Weighted clusters for the transverse-field Ising ferromagnet on a bond-depleted simple cubic lattice, J = (−1, −1, −1, −0.3), h = 3

Spins 1/2 with Pauli matrices X, Y, Z sit on an infinite simple cubic lattice with 1/12 of its bonds removed. Its 3D cell has four sites (A1, A2, B1, B2), and B1(1,0,0) is B1 shifted by (1,0,0) cells. Each cell's eleven bonds form four symmetry classes:
class 1, J₁ = −1: A1–B1, A1–B1(1,0,0), A1–B1(0,0,−1), A1–B1(1,0,−1), A2–B2, A2–B2(1,0,0), A2–B2(0,0,−1), A2–B2(1,0,−1) (making sheets)
class 2, J₂ = −1: A1–A2(0,1,0) (making dimers)
class 3, J₃ = −1: A1–A2 (making dimers)
class 4, J₄ = −0.3: B1–B2 (making dimers)
H = Σ J ZᵢZⱼ − h Σ Xᵢ counts each bond once, with h = 3. Bound the ground-state energy per site, e.

Bounds are rounded outwards (lower ones down, upper ones up), and a tiny safety margin can shift even round values. Unless stated otherwise, gaps and percentages come from the printed numbers.

Let z₁, z₂, z₃, z₄ be the means of ⟨ZZ⟩ over each class and x(A), x(B) those of ⟨X⟩ over each letter's sites. Then e = −2z₁ − 0.25 z₂ − 0.25 z₃ − 0.075 z₄ − 1.5 x(A) − 1.5 x(B). A site's X term anticommutes with its half of its bonds, of norm 3 at an A site and 2.15 at a B site. Their squares add, so e ≥ −(1/2)√(3² + 3²) − (1/2)√(3² + 2.15²) ≥ −3.9668.

Any state bounds e from above. These repeat a unit along the given cell vectors, perhaps with commuting or disjoint gates on top, so that interval arithmetic can evaluate them on the infinite lattice.
optimized unit | repeated by | e ≤
four unentangled spins | (1,0,0) (0,1,0) (0,0,1) | −3.4620
four spins with 11 commuting gates exp(−iθSᶻSᶻ), one a bond, in local axes | (1,0,0) (0,1,0) (0,0,1) | −3.4783
one 16-site cluster | (2,0,0) (1,−1,1) (0,1,1) | −3.4720
one 16-site cluster joined by three 4-site and two 2-site gates | (1,1,−2) (1,0,1) (0,1,1) | −3.4781

For Anderson's cluster bound, spread one cell's total couplings, −8 for z₁, −1 for z₂, −1 for z₃, −0.3 for z₄, −6 for x(A) and −6 for x(B), over the matching terms in a cluster, to make an operator W. Averaged over its symmetry copies, ⟨W⟩ = 4e in the ground state, so e ≥ λ/4 for its lowest eigenvalue λ. The weights can be tuned, and other terms added with weights that cancel over equivalent places, since neither changes that average. These are five of 34 clusters tried with tuned weights, each the best trade-off of bound and simplicity in its size range, except IV, picked as a weaker contrast:
I, a class-1 bond with five of its nine neighbours: A1, B1, A2, B2, A2(0,1,0), A1(−1,0,0), A1(0,0,1)
II, a class-1 bond with seven of its nine neighbours: A1, B1, A2, B2, A2(0,1,0), A1(−1,0,0), A1(0,0,1), B1(1,0,0), B1(0,0,−1)
III, a class-1 bond with its nine neighbours: A1, B1, A2, B2, A2(0,1,0), A1(−1,0,0), A1(0,0,1), B1(1,0,0), B1(0,0,−1), A1(−1,0,1), B1(1,0,−1)
IV, A1 with its six neighbours and four further sites: A1, A2, A2(0,1,0), B1, B1(1,0,0), B1(0,0,−1), B1(1,0,−1), B2, B2(1,0,0), B2(0,0,−1), B2(1,0,−1)
V, a class-3 bond with its ten neighbours and two further sites: A1, A2, A1(0,−1,0), A2(0,1,0), A1(0,1,0), A2(0,−1,0), B1, B2, B1(1,0,0), B1(0,0,−1), B2(1,0,0), B2(0,0,−1), B1(1,0,−1), B2(1,0,−1)

The table has certified lower bounds on e, with the number of free weights in brackets. The gap is from a row's best bound to the best trial state's energy, relative to that energy's magnitude, 3.4783.
cluster | sites | bonds by class | equal weights | tuned weights | added pair terms | added three-site terms | gap | seconds
I | 7 | 4+1+1+1 | −3.6825 | −3.5540 (6) | −3.5489 (16) | −3.5481 (48) | 2.0% | 0.7
II | 9 | 8+1+1+1 | −3.6304 | −3.5190 (9) | −3.5129 (29) | −3.5122 (130) | 0.97% | 21
III | 11 | 10+1+1+1 | −3.6634 | −3.5009 (13) | −3.4929 (64) | not run | 0.42% | 19
IV | 11 | 8+1+1+4 | −3.6175 | −3.5155 (4) | −3.5141 (15) | −3.5140 (94) | 1.0% | 3
V | 14 | 8+2+3+4 | −3.7906 | −3.5060 (3) | −3.5017 (8) | not run | 0.67% | 15
On III, tuned weights close 88% of the gap from −3.6634 and added pair terms 4.3%. The 11 sites of III beat the 14 of V by 0.0088.

Number the sites of II from 1 to 9. Each row's terms share its weight evenly.
for | terms | equal weight | mean in a ground state of that W | tuned weight
z₁ | 1–2 | −1 | 0.716 | −2.3
z₁ | 1–8, 1–9 | −2 | 0.624 | −2.8
z₁ | 2–6, 2–7 | −2 | 0.615 | −2.1
z₁ | 3–4 | −1 | 0.464 | 0
z₁ | 6–9, 7–8 | −2 | 0.569 | −0.8
z₂ | 1–5 | −1 | 0.540 | −1
z₃ | 1–3 | −1 | 0.617 | −1
z₄ | 2–4 | −0.3 | 0.386 | −0.3
x(A) | 1 | −1.2 | 0.457 | −3.8
x(A) | 3 | −1.2 | 0.727 | −0.5
x(A) | 5 | −1.2 | 0.829 | −0.5
x(A) | 6, 7 | −2.4 | 0.698 | −1.2
x(B) | 2 | −1.5 | 0.596 | −3.5
x(B) | 4 | −1.5 | 0.861 | −0.1
x(B) | 8, 9 | −3 | 0.726 | −2.4
Equal weights let x(A) be 0.457 on site 1 but 0.829 on the equivalent site 5. Tuning gives these two terms the weights −3.8 and −0.50, and both means become 0.634 in a mixture of the tuned W's lowest states. With these rounded weights, interval Cholesky factorization proves W ≥ −14.0775, so e ≥ −3.5194. The table's −3.5190 comes from a separate certificate, with the weights tuned to seven decimals.

That optimum still tells apart operators that the lattice makes equivalent. Added terms equalize the sets (a) and (b) in turn, each the best of up to four tried, using seven of the 20 further free weights.
set | added terms | mean just before its turn | weight
(a) | Y₁Y₂ | −0.130 | −1.175
(a) | Y₁Y₈, Y₁Y₉ | −0.113 | 0.431
(a) | Y₂Y₆, Y₂Y₇ | −0.116 | 0.344
(a) | Y₃Y₄ | −0.096 | 0.136
(a) | Y₆Y₉, Y₇Y₈ | −0.109 | 0.264
(b) | Z₁Z₄ | 0.528 | −0.296
(b) | Z₂Z₃ | 0.543 | −0.009
(b) | Z₃Z₈, Z₃Z₉ | 0.563 | 0.177
(b) | Z₄Z₆, Z₄Z₇ | 0.568 | 0.128
The 15 earlier weights are now −4.892, −1.817, −1.851, 0.301, 0.259, −1, −1, −0.3, −4.747, −0.234, −0.472, −0.547, −5.127, −0.026, −0.847. With this rounding, W ≥ −14.0589, so e ≥ −3.5148, a gain of 0.0046. With unrounded weights, the two steps bring 68% and 32% of the gain. The table's −3.5129 comes from a separate certificate, with all 29 free weights tuned to seven decimals.

The best lower bound is the table's entry for III with added pair terms, whose certificate isn't printed. So −3.4929 ≤ e ≤ −3.4783, which is 0.0163 to 0.0309 below the unentangled state's −3.4620. Quantum Monte Carlo on 1536 sites at temperature 1/10 gives an uncertified −3.4781 ± 0.0009, which is 0.0002 above the upper bound, but within its error of it.
uncertified mean | optimum of cluster III | best trial state | difference × coefficient in e
z₁ | 0.6013 | 0.6343 | −0.0660
z₂ | 0.6544 | 0.6913 | −0.0092
z₃ | 0.6529 | 0.6913 | −0.0096
z₄ | 0.5334 | 0.5679 | −0.0026
x(A) | 0.5965 | 0.5574 | 0.0587
x(B) | 0.6857 | 0.6569 | 0.0432
The last column adds up to 0.0145, which differs from cluster III's gap of 0.0146 owing to rounding.

Retuning cluster III, without added terms, at other values of h gives these bounds, beside some of its uncertified means:
h | e ≥ | x(A) | x(B)
0 | −2.5751 | 0.00 | 0.00
1 | −2.6750 | 0.17 | 0.23
2 | −2.9775 | 0.36 | 0.46
4 | −4.2726 | 0.85 | 0.89
5 | −5.1838 | 0.93 | 0.95
7 | −7.1137 | 0.97 | 0.98
Used as a trial state at another h, the original ground state has energy e + (−0.5 x(A) − 0.5 x(B))(h − 3), which can't be below that row's bound. Since e ≤ −3.4783, h = 4 gives 0.5 x(A) + 0.5 x(B) ≤ (−4.2726 + 3.4783)/(−1) ≤ 0.795 and h = 2 gives 0.5 x(A) + 0.5 x(B) ≥ (−2.9775 + 3.4783)/1 ≥ 0.500.